Bounds on the magnetization of the Hubbard model on a chain with four-rings and three sites per cell at n = 7/9

Spin-½ electrons move on an infinite one-dimensional lattice with sites A, B and C in each cell. Each cell's bonds, with the far end's cell offset in brackets, are of four types:
  α: A–C
  β: B–C
  γ: A–A(1)
  δ: C–C(1)
Coordination numbers are 3 for A, 1 for B, and 4 for C.

  H = −Σ_bonds t T_ij + Σ_sites U d_i,

with T_ij = Σ_σ (c†_iσ c_jσ + h.c.), n_i = n_i↑ + n_i↓ and d_i = n_i↑ n_i↓. Here t = 1 and U = 8. There are n = 7/9 electrons per site, or 7/3 per cell. Let m be twice the total Sᶻ per site, and e(m) the lowest energy per site at that m. How large can m be in a ground state, with and without a field term −b m?

Bounds are rounded outwards (lower ones down, upper ones up), the lines' intercepts down and trial values Φ up; a tiny safety margin can shift even round values. Percentages come from the printed numbers, and the percentage of saturation is rounded up.

Lower bounds come from Anderson's argument. In a symmetry-averaged state equivalent terms have equal means, so one cell of H − μ Σ n_i − 2bSᶻ has the same mean as any cluster operator h with the same total coefficient for each type of term. That mean is at least the lowest level of h over all particle numbers, or the sum of these if several clusters share h. The coefficients are optimized on the sites A0 C0 A1 C1 (I) and A0 B0 C0 A1 (II), and then on A0 C0 A1 B1 C1 A2 C2, there with T_ij and S_i·S_j allowed on further pairs (S_i the spin at i), in 3 s a point. Sites are named by position, so B1 is site B of cell 1. Upper bounds are from matrix-product states of bond dimension up to 56. The gap between the two is given relative to the energy 0.703 that the lowest trial state gains over uncorrelated sites, filled at random so as to minimize just the on-site terms. These have energy 0.

At m = 1/9, with sites numbered from 1 as listed, the coefficients on four sites, at μ = 0.69 and b = 0, round to
  h on I = −(T_12 + T_34)/2 − T_13 − T_24 + 8(d_1 + d_3)/2 + 5.55(d_2 + d_4)/2 − 0.69(n_1 + n_3)/2 − 0.76(n_2 + n_4)/2.
  h on II = −T_23 + 8 d_2 + 2.45 d_3 − 0.69 n_2 + 0.07 n_3.
With 0, 1, 2, … electrons the lowest levels are about 0.00, −1.86, −3.29, −3.502, −3.38, −1.07, 1.81, 5.82, 10.65 on I; 0.00, −1.380, −1.380, −1.380, −1.380, −1.380, −1.375, 1.70, 9.21 on II. The proved minima give e ≥ [−3.5016 − 1.3798 + 0.69 × 7/3]/3 ≥ −1.091. A separate certificate, not shown, has less rounded coefficients, and its own minima over all particle numbers give −1.090.

At m = 2/3, the coefficients on four sites, at μ = 0.47 and b = 0.97, round to
  h on I = −(T_12 + T_34)/2 − T_13 − T_24 + 8(d_1 + d_3)/2 + 6.67(d_2 + d_4)/2 − 0.47(n_1 + n_3)/2 − 0.09(n_2 + n_4)/2 − 1.94(Sᶻ_1 + Sᶻ_3)/2 − 1.3(Sᶻ_2 + Sᶻ_4)/2.
  h on II = −T_23 + 8 d_2 + 1.33 d_3 − 0.47 n_2 − 0.38 n_3 − 1.94 Sᶻ_2 − 0.64 Sᶻ_3.
The levels are about 0.00, −2.07, −3.09, −3.165, −2.67, 0.16, 3.68, 8.03, 13.55 on I; 0.00, −2.136, −2.140, −2.140, −2.140, −2.140, −2.140, −1.01, 7.63 on II. The proved minima give e ≥ [−3.1648 − 2.1401 + 0.47 × 7/3 + 0.97 × 2]/3 ≥ −0.757. A separate certificate with less rounded coefficients gives −0.756.

The table's other lower bounds, including all those on 7 sites, come from separate certificates that are not shown. Unless stated otherwise, what follows uses the better lower bound in each row. Full polarization is m = 7/9. Each certificate holds at every m, as a line of slope b below e(m).
m | lower bound, 4 sites | lower bound, 7 sites | upper bound | gap | the better bound's line
0 | −1.090 | −0.817 | −0.703 | 16% | −0.817
1/9 | −1.090 | −0.813 | −0.703 | 16% | −0.82 + 0.06m
1/3 | −1.045 | −0.787 | −0.687 | 14% | −0.842 + 0.164m
4/9 | −0.971 | −0.767 | −0.663 | 15% | −0.86 + 0.208m
5/9 | −0.863 | −0.730 | −0.629 | 14% | −1.124 + 0.708m
2/3 | −0.756 | −0.632 | −0.566 | 9.4% | −1.28 + 0.972m
7/9 | −0.648 | −0.523 | −0.489 | 4.8% | –
At full polarization any large enough b will do, so no line is listed.

Without a field, no line may lie above a trial energy at the ground state's m. Here the state with m = 0 reaches −0.703, so m ≤ (−0.703 + 1.280)/0.972 ≤ 0.60. That is 78% of saturation at most. By convexity and spin reversal e(0) is the minimum, so full polarization costs at least −0.523 + 0.703 = 0.18 and at most −0.489 + 0.817 = 0.328 per site. To beat the state with m = 5/9, saturation needs b ≥ (−0.523 + 0.629)/(2/9) ≥ 0.477.

In a field, m minimizes e − bm. A line a + sm and a trial value Φ of e − bm then require a + (s − b)m ≤ Φ.
  At b = 0.2 the state with m = 1/3 reaches −0.753, so m ≤ (−0.753 + 1.280)/(0.972 − 0.2) ≤ 0.69.
  At b = 0.4 the state with m = 5/9 reaches −0.851, so m ≥ (−0.851 + 0.820)/(0.06 − 0.4) ≥ 0.09 and m ≤ (−0.851 + 1.280)/(0.972 − 0.4) ≤ 0.75.
  At b = 0.6 the state with m = 2/3 reaches −0.966, so m ≥ (−0.966 + 0.842)/(0.164 − 0.6) ≥ 0.28.
  At b = 0.8 the state with m = 7/9 reaches −1.111, so m ≥ (−1.111 + 0.860)/(0.208 − 0.8) ≥ 0.42.

Convexity also brackets the field that holds a given m between chords (lower limits under 0.01 are left out):
  m = 1/9: b ≤ (−0.629 + 0.813)/(4/9) ≤ 0.42
  m = 1/3: b ≤ (−0.566 + 0.787)/(1/3) ≤ 0.67
  m = 4/9: b ≤ (−0.489 + 0.767)/(1/3) ≤ 0.84
  m = 5/9: b ≤ (−0.489 + 0.730)/(2/9) ≤ 1.09
  m = 2/3: b ≥ (−0.632 + 0.687)/(1/3) ≥ 0.16 and b ≤ (−0.489 + 0.632)/(1/9) ≤ 1.29